Young-diagram inequalities for the SU(3) ladder with second-neighbour leg bonds

For each n ∈ ℤ, the sites aₙ and bₙ have three states (colours), P swaps two sites, and

H = Σₙ [2 [P(aₙ, aₙ₊₁) + P(bₙ, bₙ₊₁) + P(aₙ, aₙ₊₂) + P(bₙ, bₙ₊₂)] + P(aₙ, bₙ)].

Bound the ground-state energy per cell, e, in exact rationals.

Bounds are rounded outwards (lower ones down, upper ones up), but values after ≈ are rounded to the nearest. The gap and percentages come from the printed bounds.

Averaged over n, let x = ⟨P(aₙ, aₙ₊₁) + P(bₙ, bₙ₊₁)⟩/2, y = ⟨P(aₙ, bₙ)⟩ and z = ⟨P(aₙ, aₙ₊₂) + P(bₙ, bₙ₊₂)⟩/2, so that e = 4x + y + 4z. A block here is two groups of sites, with one coupling inside each and one between them. The sum P(A) of all swaps in a group equals Σ(column − row) over the boxes of its Young diagram, which has at most three rows and is written by row lengths. The swaps across are P(A; B) = P(A ∪ B) − P(A) − P(B), and α⊗β → γ gives the diagrams of A, B and A ∪ B. A block's lowest level, averaged over its images under the lattice's symmetries, is a linear inequality on the means, and a linear program combines these.

Single bonds give x ≥ −1, y ≥ −1 and z ≥ −1, so e ≥ −4 − 1 − 4 = −9. Such blocks of three gain nothing in x, y and z alone.

Blocks of four sites:
- P(a₁, b₂; b₁, a₂) is least for [11]⊗[2] → [211], at −2 + 1 − 1 = −2, tied with [2]⊗[11] → [211] and [2]⊗[2] → [22], so x + y ≥ −1 (the last optimum had −2).
- P(a₁, a₄; a₂, a₃) is least for [11]⊗[2] → [211], at −2 + 1 − 1 = −2, tied with [2]⊗[11] → [211] and [2]⊗[2] → [22], so x + z ≥ −1 (was −2).
- P(a₁, b₃; b₁, a₃) is least for [11]⊗[2] → [211], at −2 + 1 − 1 = −2, tied with [2]⊗[11] → [211] and [2]⊗[2] → [22], so y + z ≥ −1 (was −2).
Then e = (1/2)(x + y) + (7/2)(x + z) + (1/2)(y + z) ≥ −1/2 − 7/2 − 1/2 = −9/2 = −4.5. An optimal point is x = −1/2, y = −1/2, z = −1/2. Such blocks of five gain nothing in x, y and z alone.

Blocks of six sites:
- P(a₁, a₂, b₃, a₄, a₅; a₃) is least for [32]⊗[1] → [321], at 0 − 2 = −2, tied with [41]⊗[1] → [411], so 2x + y + 2z ≥ −2 (was −5/2).
Then e = (2x + y + 2z) + 2(x + z) ≥ −2 − 2 = −4. An optimal point is x = 0, y = 0, z = −1.

All two-group blocks of up to six among nine consecutive sites (ordered a₁, b₁, a₂, …), with 9 unknowns, stay at −4.

From above, take products of antisymmetrized blocks. A swap is −1 inside one, and between blocks its mean is the chance of equal colours. Periods of 1, 2, 3 and 4 cells were searched.
- Single sites, repeated every three cells: give colour 1 to a₁, b₃, colour 2 to b₁, a₂ and colour 3 to b₂, a₃. Then x = 0, y = 0 and z = 0, so e ≤ 0.
- Pairs, repeated every three cells: antisymmetrize a₂a₃ in colours {1, 2} and b₂b₃ in colours {2, 3}; give colour 1 to b₁ and colour 3 to a₁. Then x = (4×0 − 2×1)/6 = −1/3, y = (0 + 2×1/4)/3 = 1/6 and z = (4×0 + 2×1/2)/6 = 1/6, so e ≤ −1/2 = −0.5.
- Up to three sites, repeated every three cells: antisymmetrize a₁a₂a₃ in a singlet and b₁b₂b₃ in a singlet. Then x = (−4×1 + 2×1/3)/6 = −5/9, y = 1/3 and z = (−2×1 + 4×1/3)/6 = −1/9, so e ≤ −7/3 ≈ −2.3333.

Numerically, weighted clusters of 9 sites certify e ≥ −3.885 (1 s), and a matrix-product state of bond dimension 32 certifies e ≤ −2.711 (6 s). The gap between the rational bounds −4 and −7/3 is 1.67, about 29% of the best upper bound's depth below the infinite-temperature energy of 3.

The matrix-product state has x = −0.524, y = 0.101 and z = −0.179 (uncertified).

With coupling J on the x and z bonds, e = 2Jx + y + 2Jz. The inequalities above give:

J | optimal x, y, z | e ≥
0 to 1/4 | 0, −1, 0 | −1
1/4 to 1 | −1/3, −2/3, −1/3 | −2/3 − (4/3)J
1 to 4 | 0, 0, −1 | −2J